Exactly solvable pieces for the mixed-spin (2, 5/2) Heisenberg model on a 1/2-depleted face-centred cubic lattice, J = (1/2, 1/2, 1/2, 1)

Spins 2 (A sites) and 5/2 (B sites) sit on an infinite face-centred cubic lattice with 1/2 of its sites removed. Its 3D cell has four sites (A1, A2, B1, B2), and B1(−1,0,0) is B1 shifted by (−1,0,0) cells. Each cell's 13 bonds form four symmetry classes:
class 1, J₁ = 1/2: A1–B1, A1–B1(−1,0,0), A1–B2(0,−1,−1), A1–B2(1,−1,−1), A2–B1, A2–B1(−1,0,0), A2–B2, A2–B2(1,0,0) (making sheets)
class 2, J₂ = 1/2: B1–B1(1,0,0), B2–B2(1,0,0) (making chains)
class 3, J₃ = 1/2: A1–A1(1,0,0), A2–A2(1,0,0) (making chains)
class 4, J₄ = 1: A1–A2(0,−1,0) (making dimers)
H = Σ J Sᵢ·Sⱼ counts each bond once, with ħ = 1. Bound the ground-state energy per site, e.

Decimal bounds are rounded outwards (lower ones down, upper ones up). Gaps and percentages come from the printed numbers.

Let cₖ be the mean of ⟨S·S⟩ over class k. The classes have 2, 1/2, 1/2 and 1/4 bonds per site, so e = c₁ + (1/4)c₂ + (1/4)c₃ + (1/4)c₄. An operator inequality on a small piece, averaged over its symmetry copies, constrains c₁, c₂, c₃ and c₄ in any state. Minimizing e under such constraints gives a lower bound. A piece's sites are numbered as listed, and a sum of spins shares its letter with its quantum number.

Single bonds allow −7 ≤ c₁ ≤ 5 for spins 2 and 5/2, −35/4 ≤ c₂ ≤ 25/4 for spins 5/2 and 5/2 and −6 ≤ c₃, c₄ ≤ 4 for spins 2 and 2, so e ≥ −195/16, with the optimum c = (−7, −35/4, −6, −6).

Stars.
(a) On the four-arm star {B1, A1, A2, B1(1,0,0), B1(−1,0,0)}, K = S₂+S₃+S₄+S₅ and T = S₁+K give S₁·K = (1/2)T(T+1) − (1/2)K(K+1) − 35/8, with minimum −25 at (K, T) = (9, 13/2) (next −45/2 at (8, 11/2), then −20 at (7, 9/2)). Its bonds 1–2, 1–3 (class 1) and 1–4, 1–5 (class 2) give 2c₁ + 2c₂ ≥ −25, which the last optimum's −63/2 violates.
(b) On the four-arm star {A1, A1(1,0,0), A1(−1,0,0), A2(0,−1,0), B1}, K = S₂+S₃+S₄+S₅ and T = S₁+K give S₁·K = (1/2)T(T+1) − (1/2)K(K+1) − 3, with minimum −19 at (K, T) = (17/2, 13/2) (next −17 at (15/2, 11/2), then −15 at (13/2, 9/2)). Its bonds 1–5 (class 1), 1–2, 1–3 (class 3) and 1–4 (class 4) give c₁ + 2c₃ + c₄ ≥ −19, which the last optimum's −25 violates.
(c) On the five-arm star {A1, A2(0,−1,0), B1, B1(−1,0,0), B2(0,−1,−1), B2(1,−1,−1)}, K = S₂+…+S₆ and T = S₁+K give S₁·K = (1/2)T(T+1) − (1/2)K(K+1) − 3, with minimum −26 at (K, T) = (12, 10) (next −24 at (11, 9), then −22 at (10, 8)). Its bonds 1–3, 1–4, 1–5, 1–6 (class 1) and 1–2 (class 4) give 4c₁ + c₄ ≥ −26, which the last optimum's −34 violates.
(d) On the six-arm star {B1, A1, A2, A1(1,0,0), A2(1,0,0), B1(1,0,0), B1(−1,0,0)}, K = S₂+…+S₇ and T = S₁+K give S₁·K = (1/2)T(T+1) − (1/2)K(K+1) − 35/8, with minimum −35 at (K, T) = (13, 21/2) (next −65/2 at (12, 19/2), then −30 at (11, 17/2)). Its bonds 1–2, 1–3, 1–4, 1–5 (class 1) and 1–6, 1–7 (class 2) give 4c₁ + 2c₂ ≥ −35, which the last optimum's −91/2 violates.
By (a), (b), (c) and (d), e = (1/16)(2c₁ + 2c₂) + (1/8)(c₁ + 2c₃ + c₄) + (1/8)(4c₁ + c₄) + (1/16)(4c₁ + 2c₂) ≥ −25/16 − 19/8 − 13/4 − 35/16 = −75/8, now at c = (−5, −15/2, −4, −6).

Simplices.
(e) On the triangle {A1, A1(1,0,0), B1}, T = S₁+S₂+S₃ gives S₁·S₂ + S₁·S₃ + S₂·S₃ = (1/2)T(T+1) − 83/8, with minimum −10 at T = 1/2 (next −17/2 at 3/2, then −6 at 5/2). Its bonds 1–3, 2–3 (class 1) and 1–2 (class 3) give 2c₁ + c₃ ≥ −10, which the last optimum's −14 violates.
(f) On the triangle {A1, B1, B1(−1,0,0)}, T = S₁+S₂+S₃ gives S₁·S₂ + S₁·S₃ + S₂·S₃ = (1/2)T(T+1) − 47/4, with minimum −47/4 at T = 0 (next −43/4 at 1, then −35/4 at 2). Its bonds 1–2, 1–3 (class 1) and 2–3 (class 2) give 2c₁ + c₂ ≥ −47/4, which the last optimum's −35/2 violates.
By c₄ ≥ −6, (e) and (f), e = (1/4)c₄ + (1/4)(2c₁ + c₃) + (1/4)(2c₁ + c₂) ≥ −3/2 − 5/2 − 47/16 = −111/16, now at c = (−5, −7/4, 0, −6).

Complete multipartite pieces gain nothing, as c = (−5, −7/4, 0, −6) still satisfies all 3 inequalities kept for these pieces, which aren't listed here.

Pieces with weighted inner bonds.
(g) On the 5-site piece {A1, A2(0,−1,0), B1, A1(1,0,0), B1(−1,0,0)}, K = S₄+S₅, L = S₃+K, M = S₂+L and T = S₁+M give 2S₁·M + S₃·K = T(T+1) − M(M+1) + (1/2)L(L+1) − (1/2)K(K+1) − 83/8, with minimum −139/4 at (K, L, M, T) = (9/2, 3, 5, 3) and (9/2, 4, 6, 4) (next −135/4 at (9/2, 2, 4, 2) and (9/2, 5, 7, 5)). Its bonds 1–3, 1–5, 3–4 (class 1), 3–5 (class 2), 1–4 (class 3) and 1–2 (class 4), counted with their weights, give 5c₁ + c₂ + 2c₃ + 2c₄ ≥ −139/4, which the last optimum's −155/4 violates.
(h) On the 6-site piece {A1, A2(0,−1,0), B1, B1(−1,0,0), B2(0,−1,−1), B2(1,−1,−1)}, K = S₃+S₄, L = S₅+S₆, M = S₂+K+L and T = S₁+M give S₁·M + S₅·S₆ + S₃·S₄ = (1/2)T(T+1) − (1/2)M(M+1) + (1/2)L(L+1) + (1/2)K(K+1) − 41/2, with minimum −51/2 at (K, L, M, T) = (1, 1, 4, 2), (1, 2, 5, 3) and (2, 2, 6, 4) (next −49/2), up to swapping like groups of sites. Its bonds 1–3, 1–4, 1–5, 1–6 (class 1), 3–4, 5–6 (class 2) and 1–2 (class 4) give 4c₁ + 2c₂ + c₄ ≥ −51/2, which the last optimum's −59/2 violates.
(i) On the 6-site piece {A1, A2(0,−1,0), B1, B1(−1,0,0), B2(0,−1,−1), B2(1,−1,−1)}, K = S₃+S₄, L = S₅+S₆, M = S₂+K+L and T = S₁+M give 3S₁·M + 2S₅·S₆ + 2S₃·S₄ = (3/2)T(T+1) − (3/2)M(M+1) + L(L+1) + K(K+1) − 44, with minimum −65 at (K, L, M, T) = (2, 2, 6, 4), (2, 3, 7, 5) and (3, 3, 8, 6) (next −63), up to swapping like groups of sites. Its bonds 1–3, 1–4, 1–5, 1–6 (class 1), 3–4, 5–6 (class 2) and 1–2 (class 4), counted with their weights, give 12c₁ + 4c₂ + 3c₄ ≥ −65, which the last optimum's −85 violates.
(j) On the 8-site piece {A1, A2(0,−1,0), A1(1,0,0), B1, A1(−1,0,0), B1(−1,0,0), B2(0,−1,−1), B2(1,−1,−1)}, K = S₃+S₄, L = S₅+S₆, M = S₇+S₈, N = S₂+K+L+M and T = S₁+N give 7S₁·N + 7S₇·S₈ + 4S₅·S₆ + 4S₃·S₄ = (7/2)T(T+1) − (7/2)N(N+1) + (7/2)M(M+1) + 2L(L+1) + 2K(K+1) − 565/4, with minimum −817/4 at (K, L, M, N, T) = (5/2, 5/2, 1, 8, 6), (5/2, 5/2, 2, 9, 7), (5/2, 7/2, 1, 9, 7), (5/2, 7/2, 2, 10, 8) and others (next −801/4). Its bonds 1–4, 1–6, 1–7, 1–8, 3–4, 5–6 (class 1), 7–8 (class 2), 1–3, 1–5 (class 3) and 1–2 (class 4), counted with their weights, give 36c₁ + 7c₂ + 14c₃ + 7c₄ ≥ −817/4, which the last optimum's −937/4 violates.
By (g), (h), (i) and (j), e = (1/29)(5c₁ + c₂ + 2c₃ + 2c₄) + (3/464)(4c₁ + 2c₂ + c₄) + (13/464)(12c₁ + 4c₂ + 3c₄) + (3/232)(36c₁ + 7c₂ + 14c₃ + 7c₄) ≥ −139/116 − 153/928 − 845/464 − 2451/928 = −2703/464, now at c = (−59/29, −23/4, −103/29, −170/29).

Trial states give upper bounds.
Point the spins in a plane, with A1 at 0°, A2 at 0°, B1 at 120°, B2 at 240°, and turn them by 240°, 180° and 180° per cell along the three axes. Then c₁ = 5cos 120°, c₂ = (25/4)cos 120°, c₃ = 4cos 120° and c₄ = 4cos 180°, so e ≤ −153/32 = −4.78125.
Put A2 down and A1, B1 and B2 up, reversing with each step along the first axis. Then 4 of 8, 2 of 2, 2 of 2 and 1 of 1 bonds are antiparallel, so c = (0, −25/4, −4, −4) and e ≤ −57/16 = −3.5625.
On each antiparallel bond, with i up and j down, now apply exp(−2iθ SˣᵢSʸⱼ), and write s = sin θ, u = cos θ. These gates commute, and a partner of spin S shortens a site's mean spin by u^(2S). Summing 2S over a site's partners gives m = 22 (A1, A2) and 18 (B1, B2). With g = uᵐ⁻¹, a gated bond's ⟨S·S⟩ is multiplied by gᵢgⱼ + s(gᵢ + gⱼ), and any other's by u^(2S) for each partner that its ends don't share:
  c₁ = (5/2)u²² − (5/2)u³⁸ − (5/2)su¹⁷ − (5/2)su²¹
  c₂ = −(25/4)u³⁴ − (25/2)su¹⁷
  c₃ = −4u⁴² − 8su²¹
  c₄ = −4u⁴² − 8su²¹
At s = 0.07, c ≈ (−0.2428, −6.5885, −4.1398, −4.1398) and e ≤ −3.9598.

Each row keeps the pieces above it, except in the last column. Gaps run from the exact fractions above to the −153/32 of the coplanar state, relative to its magnitude.
pieces added | inequalities kept for these pieces (the strongest for each left side) | e ≥ | gap | e ≥ from these and single bonds
single bonds | 8 | −12.1875 | 155% | −12.1875
stars | 21 | −9.3750 | 96% | −9.3750
simplices | 2 | −6.9375 | 45% | −6.9375
complete multipartite pieces | 3 | −6.9375 | 45% | −10.6875
pieces with weighted inner bonds | 433 | −5.8255 | 22% | −5.8255
The last column also rests on:
  4c₁ ≥ −24, from equal weights on the square {A1, A2, B1, B1(−1,0,0)} (opposite corners first)
  2c₁ + c₂ + c₃ ≥ −99/4, from equal weights on the square {A1, B1, A1(1,0,0), B1(−1,0,0)} (opposite corners first)
  for complete multipartite pieces, e = (1/4)c₄ + (1/8)(4c₁) + (1/4)(2c₁ + c₂ + c₃) ≥ −3/2 − 3 − 99/16 = −171/16
Of the inequalities kept in all rows together, 447 aren't printed above, as no bound in the table needs them.

So −5.8255 ≤ e ≤ −4.7812. The coplanar state, with c = (−5/2, −25/8, −2, −4), leaves slack 57/8 in (g), 21/4 in (h), 21/2 in (i) and 291/8 in (j). Multiplied by 1/29, 3/464, 13/464 and 3/232, that is 24%, 3%, 28% and 45% of the gap of 969/928. With e ≤ −153/32, single bonds and the lettered inequalities force −6.813 ≤ c₁ ≤ 0.407; c₃ ≤ 3.625; c₄ ≤ 2.625.